Temple's bound with a proved gap for a 12-site piece of the triangular lattice in the Hubbard model

The sites, with one orbital each, lie on a triangular grid:

         1
   2   3   4   5
 6   7       8   9
      10  11
        12

The 18 nearest-neighbour bonds are 2–3–4–5, 6–7, 8–9, 10–11–12, 1–3, 1–4, 2–6, 2–7, 3–7, 4–8, 5–8, 5–9, 7–10, 8–11 and 10–12. The Hamiltonian is H = −t Σ hᵢⱼ + U Σ nᵢ↑nᵢ↓, where hᵢⱼ = Σσ (c†ᵢσ cⱼσ + h.c.) hops along a bond. Here t = −1 and U = 1, so energies are in units of |t|.

With six electrons and total spin 0, this finite lattice model has 15,730 multiplets, with energies E₀ ≤ E₁ ≤ …. We bound E₀ from both sides, using only products of the Hamiltonian with vectors.

Bounds are rounded outwards: lower ones (including Temple's ρ) down, and upper ones (the mean energies) up. Differences and percentages come from the printed numbers.

Temple's inequality says that a state with mean energy m and variance σ² gives E₀ ≥ m − σ²/(ρ − m), provided that m < ρ ≤ E₁. It follows from ⟨(H − E₀)(H − ρ)⟩ ≥ 0. A Ritz value for E₁ is an upper bound, so it can't serve as ρ. But the repulsion is positive, so no level Eⱼ falls as U grows, and at U = 0 all are known. The one-electron levels are −2.2036, −1.7910, −1.5944, −1.3767, −0.7141, −0.5827, −0.4789, −0.2365, 1.1614, 2.0874, 2.5133 and 3.2157. Listing their occupations from the lowest up, the free singlets begin:

level | occupations | energy
E₀ | 222 | −11.1780
E₁ | 2211 | −10.9603
E₂ | 2121 | −10.7637
E₃ | 2202 | −10.7426
E₄ | 2112 | −10.5460
E₅ | 1221 | −10.3511
E₆ | 2022 | −10.3494
E₇ | 22101 | −10.2977
E₈ | 221001 | −10.1663

The free E₁ gives ρ = −10.961, but at U = 1 the best trial state has m = −10.436452, which is above it. So start from E₈ ≥ −10.167 and raise U in steps, with the start and the steps planned from the numerical low spectrum up to the final U. Eⱼ ≥ x means that at most j levels lie below x, so finding i of them in a window under x leaves at most j − i below the window, there and at all larger U. Residuals verify each value to 10⁻⁴ (0.4 s in all, without the planning).

U | known | eigenvalues found below that | conclusion
0.15 | E₈ ≥ −10.167 | −10.1756, −10.2187, −10.2271 | E₅ ≥ −10.228
0.4 | E₅ ≥ −10.228 | −10.2392 | E₄ ≥ −10.240
0.6 | E₄ ≥ −10.240 | −10.2754, −10.2995 | E₂ ≥ −10.300
0.8 | E₂ ≥ −10.300 | −10.3124 | E₁ ≥ −10.313

So ρ = −10.313 is valid at U = 1, whereas such a chain from E₅ or E₇ is estimated to end near −10.46 or −10.42. The trial states are Lanczos vectors grown from the free ground singlet, which has Σ⟨nᵢ↑nᵢ↓⟩ = 0.013 + 2×0.041 + 2×0.140 + 2×0.022 + 2×0.136 + 2×0.098 + 0.005 = 0.892, and so m ≈ −11.1780 + 1×0.892. The tridiagonal matrix begins with −10.29, −4.70, −3.89, −1.62, 1.30 on its diagonal and 0.74, 2.89, 3.41, 5.37 beside it. Lehmann's bound is Temple's for the vector of the same Krylov space that makes it highest. Widths are shares of the 0.151 that m gains in all.

Lanczos steps | m ≥ E₀ | σ² | ρ − m | Temple | width | Lehmann | width
0 | −10.285 | 0.544 | −0.028 | no bound | – | no bound | –
1 | −10.3817 | 0.138 | 0.0687 | −12.40 | 1337% | −12.07 | 1118%
2 | −10.4088 | 0.0611 | 0.0958 | −11.05 | 425% | −10.84 | 286%
3 | −10.418 | 0.0409 | 0.105 | −10.81 | 260% | −10.62 | 134%
4 | −10.423 | 0.0223 | 0.110 | −10.63 | 137% | −10.520 | 64%
6 | −10.4302 | 0.0191 | 0.1172 | −10.60 | 112% | −10.474 | 29%
8 | −10.433 | 0.00726 | 0.120 | −10.494 | 40% | −10.453 | 13%
10 | −10.4352 | 0.00370 | 0.1222 | −10.466 | 20% | −10.4438 | 5.7%
12 | −10.4360 | 0.00153 | 0.1230 | −10.449 | 8.6% | −10.4398 | 2.5%
15 | −10.43639 | 0.000304 | 0.12339 | −10.4389 | 1.7% | −10.43731 | 0.61%
20 | −10.436452 | 0.0000094 | 0.123452 | −10.436529 | 0.051% | −10.436488 | 0.024%

Taking E₀ ≈ −10.436452, after six steps the upper bound is off by 0.0063 and Temple's by 0.16. The inequality allows the admixed states to sit at ρ, 0.123 above E₀, while their typical excitation energy σ²/(m − E₀) is 0.0191/0.0063 ≈ 3.0. The numerical E₁ ≈ −10.178 in place of ρ would narrow Temple's last bracket by a factor of 2.09. Temple's last bound is −10.436529, and Lehmann's best gives −10.436488 ≤ E₀ ≤ −10.436452. This singlet is nondegenerate, with the next at least 0.123452 higher.